Handy–Bessis bounds for the potential 0.25r + 0.25r³ (three dimensions, ℓ = 2)

A particle in three dimensions has H = p² + V(r), with V = 0.25r + 0.25r³ and ħ = 2m = 1. Its angular momentum is ℓ = 2. Bound the lowest level of this sector, E₀.

Bounds, including derived ones, are rounded outwards (lower ones down, upper ones up). Widths and widening factors come from the printed numbers.

The reduced radial function u obeys −u″ + Uu = Eu, with U = 6r⁻² + 0.25r + 0.25r³, and vanishes at the origin like r³. The lowest state has no node, so μₜ = ∫rᵗ Gu dr, with G = r³, are the moments of a positive measure. For a test function Gh, (H − E)Gh = GR with
  R = −h″ − 6r⁻¹h′ + (0.25r³ + 0.25r − E)h.
At E = E₀, ∫GRu dr = 0. Taking h = rᵗ gives
  0.25μₜ₊₃ + 0.25μₜ₊₁ − Eμₜ − t(t + 5)μₜ₋₂ = 0
With μ₀ = 1, in terms of E, μ₁, μ₋₁ and μ₂,
  μ₃ = 4E − μ₁
  μ₄ = 4Eμ₁ + 24μ₋₁ − μ₂
  μ₅ = 56 − 4E + μ₁ + 4Eμ₂
  μ₆ = 16E² + 96μ₁ − 8Eμ₁ − 24μ₋₁ + μ₂

Their Hankel matrix must be positive, also when weighted by r⁻¹. For instance,
  μ₁μ₃ − μ₂² = 4Eμ₁ − μ₁² − μ₂² ≥ 0
  μ₂μ₄ − μ₃² = −16E² + 8Eμ₁ − μ₁² + 4Eμ₁μ₂ − μ₂² + 24μ₂μ₋₁ ≥ 0
Where that fails, some h has R > 0, which the integral above forbids at E₀. At E = 4.6,
  h = r³ + 1000r² − 6300r + 10460
  h′ = 3r² + 2000r − 6300
  h″ = 6r + 2000
  R = 0.25r⁶ + 250r⁵ − 1574.75r⁴ + 2860.4r³ − 6175r² + 31571r − 62116 + 37800r⁻¹
R is positive for r > 0, with minimum 110 at r ≈ 1.45. As h > 0 too, the local energy E + R/h exceeds E, and E₀ > 4.6 (Barta).
At E = 5.8,
  h = r⁷ − 220r⁵ + 2250r⁴ − 9660r³ + 19210r² − 13030r − 4080
  h′ = 7r⁶ − 1100r⁴ + 9000r³ − 28980r² + 38420r − 13030
  h″ = 42r⁵ − 4400r³ + 27000r² − 57960r + 38420
  R = 0.25r¹⁰ − 54.75r⁸ + 556.7r⁷ − 2470r⁶ + 6557r⁵ − 18722.5r⁴ + 70810.5r³ − 195675.5r² + 306394r − 245276 + 78180r⁻¹
R is positive for r > 0, with minimum 3.1 at r ≈ 2.40. Here h changes sign at r ≈ 3.59. Kept only where h < 0, so that hR < 0, the test function is a trial state of energy below E, so E₀ < 5.8.
The table has the best bounds found as more moments are used, each with an exactly checked h. Diagonalization guides the search for E. The interval's width is relative to the first excitation energy in this sector, E₁ − E₀ ≈ 4.06.

moments up to | matrix size | E₀ | width | seconds
r⁴ | 3 | none | — | 0.1
r⁶ | 4 | ≥ 4.6 | — | 0.04
r⁸ | 5 | [5.54, 7.9] | 0.58 | 0.05
r¹⁰ | 6 | [5.57, 5.79] | 0.054 | 0.04
r¹² | 7 | [5.716, 5.748] | 0.0079 | 0.04
r¹⁴ | 8 | [5.7269, 5.7332] | 0.0016 | 0.05
r¹⁶ | 9 | [5.7274, 5.72884] | 3.5×10⁻⁴ | 0.06
r²⁰ | 11 | [5.728603, 5.728639] | 8.9×10⁻⁶ | 0.1
r²⁴ | 13 | [5.72862818, 5.7286290] | 2.0×10⁻⁷ | 0.2

With moments up to r¹⁰: leaving out the matrix weighted by r⁻¹ widens the interval to [5.57, 5.84], by a factor of 1.2. Any positive factor may multiply both the measure and the test function, which changes the recursion. With moments up to r¹⁰, and factors scaled to the diagonalized state's size:

factor | E₀ | width
exp(−0.8r) | [5.700, 5.81] | 0.027
exp(−2r) | [5.66, 5.743] | 0.020
exp(−5r) | [5.66, 5.99] | 0.081
exp(−0.2r²) | [5.7252, 5.741] | 0.0039
exp(−0.5r²) | [5.72855, 5.7294] | 2.1×10⁻⁴
exp(−r²) | [−75.9, 5.90] | 20

With the factor exp(−0.5r²),
  R = −h″ + (2r − 6r⁻¹)h′ + (0.25r³ − r² + 0.25r + 7 − E)h
  0.25μₜ₊₃ − μₜ₊₂ + 0.25μₜ₊₁ + [(2t + 7) − E]μₜ − t(t + 5)μₜ₋₂ = 0
At E = 5.72,
  h = r⁵ − 10.7r⁴ + 22r³ + 28r² − 4r + 492
  h′ = 5r⁴ − 42.8r³ + 66r² + 56r − 4
  h″ = 20r³ − 128.4r² + 132r + 56
  R = 0.25r⁸ − 3.675r⁷ + 16.45r⁶ − 6.395r⁵ − 122.796r⁴ + 244.16r³ + 40.04r² − 418.12r + 237.76 + 24r⁻¹
R is positive for r > 0, with minimum 0.17 at r ≈ 2.42. Also h > 0, so E₀ > 5.72.
At E = 5.8,
  h = r³ − 4.2r² − r − 23
  h′ = 3r² − 8.4r − 1
  h″ = 6r − 8.4
  R = 0.25r⁶ − 2.05r⁵ + 4.2r⁴ + 1.4r³ + 0.91r² − 32.95r + 31.2 + 6r⁻¹
R is positive for r > 0, with minimum 0.18 at r ≈ 1.76. Here h changes sign at r ≈ 5.23, so E₀ < 5.8.

moments up to | E₀ with this factor | width | seconds
r⁴ | none | — | 0.2
r⁶ | [5.60, 5.79] | 0.047 | 0.04
r⁸ | [5.721, 5.7307] | 0.0024 | 0.05
r¹⁰ | [5.72855, 5.7294] | 2.1×10⁻⁴ | 0.06
r¹² | [5.728588, 5.7286332] | 1.1×10⁻⁵ | 0.05
r¹⁴ | [5.7286277, 5.7286311] | 8.4×10⁻⁷ | 0.05
r¹⁶ | [5.72862837, 5.72862855] | 4.4×10⁻⁸ | 0.07

Perturbation theory about the Coulomb potential −12/r, whose lowest state is r³ exp(−2r), multiplies that state by 1 + h₁ + h₂ + …, with
  h₁ = (128r − 11r² − 3r³ − r⁴)/64
  h₂ = (25217535r² − 4711595r³ − 910665r⁴ − 220584r⁵ + 68880r⁶ + 12000r⁷ + 1680r⁸)/13762560
Its partial sums, of the terms as rounded, compare with the best bounds on E₀ as follows.

order | energy term | sum | (sum − nearer bound)/(E₁ − E₀)
0 and 1 | 205/32 ≈ 6.406 | 6.406 | 0.17
2 | ≈ −1.653 | 4.753 | −0.24
3 | ≈ 6.485 | 11.238 | 1.4
4 | ≈ −79.172 | −67.934 | −18

Let E* be the lowest level for ℓ = 3. With test functions r⁴ exp(−0.5r²) h,
  R = −h″ + (2r − 8r⁻¹)h′ + (0.25r³ − r² + 0.25r + 9 − E)h
  0.25μₜ₊₃ − μₜ₊₂ + 0.25μₜ₊₁ + [(2t + 9) − E]μₜ − t(t + 7)μₜ₋₂ = 0
  μ₃ = −36 + 4E − μ₁ + 4μ₂
  μ₄ = −144 + 16E − 48μ₁ + 4Eμ₁ + 32μ₋₁ + 15μ₂
  μ₅ = −468 + 60E − 191μ₁ + 16Eμ₁ + 128μ₋₁ + 4μ₂ + 4Eμ₂
At E = 7.35,
  h = r³ + 300r² − 200r + 4000
  h′ = 3r² + 600r − 200
  h″ = 6r + 600
  R = 0.25r⁶ + 74r⁵ − 349.75r⁴ + 1282.65r³ − 2355r² + 240r + 1200 + 1600r⁻¹
R is positive for r > 0, with minimum 80 at r ≈ 1.90. Also h > 0, so E* > 7.35.
At E = 7.63,
  h = r³ − 4r² − 0.6r − 24
  h′ = 3r² − 8r − 0.6
  h″ = 6r − 8
  R = 0.25r⁶ − 2r⁵ + 4.1r⁴ + 0.97r³ + 2.37r² − 38.022r + 39.12 + 4.8r⁻¹
R is positive for r > 0, with minimum 0.28 at r ≈ 1.93. Here h changes sign at r ≈ 5.06, so E* < 7.63.
Moments up to r¹⁶ put E* in [7.57977572, 7.57977596], and E* − E₀ in [1.85114717, 1.85114759].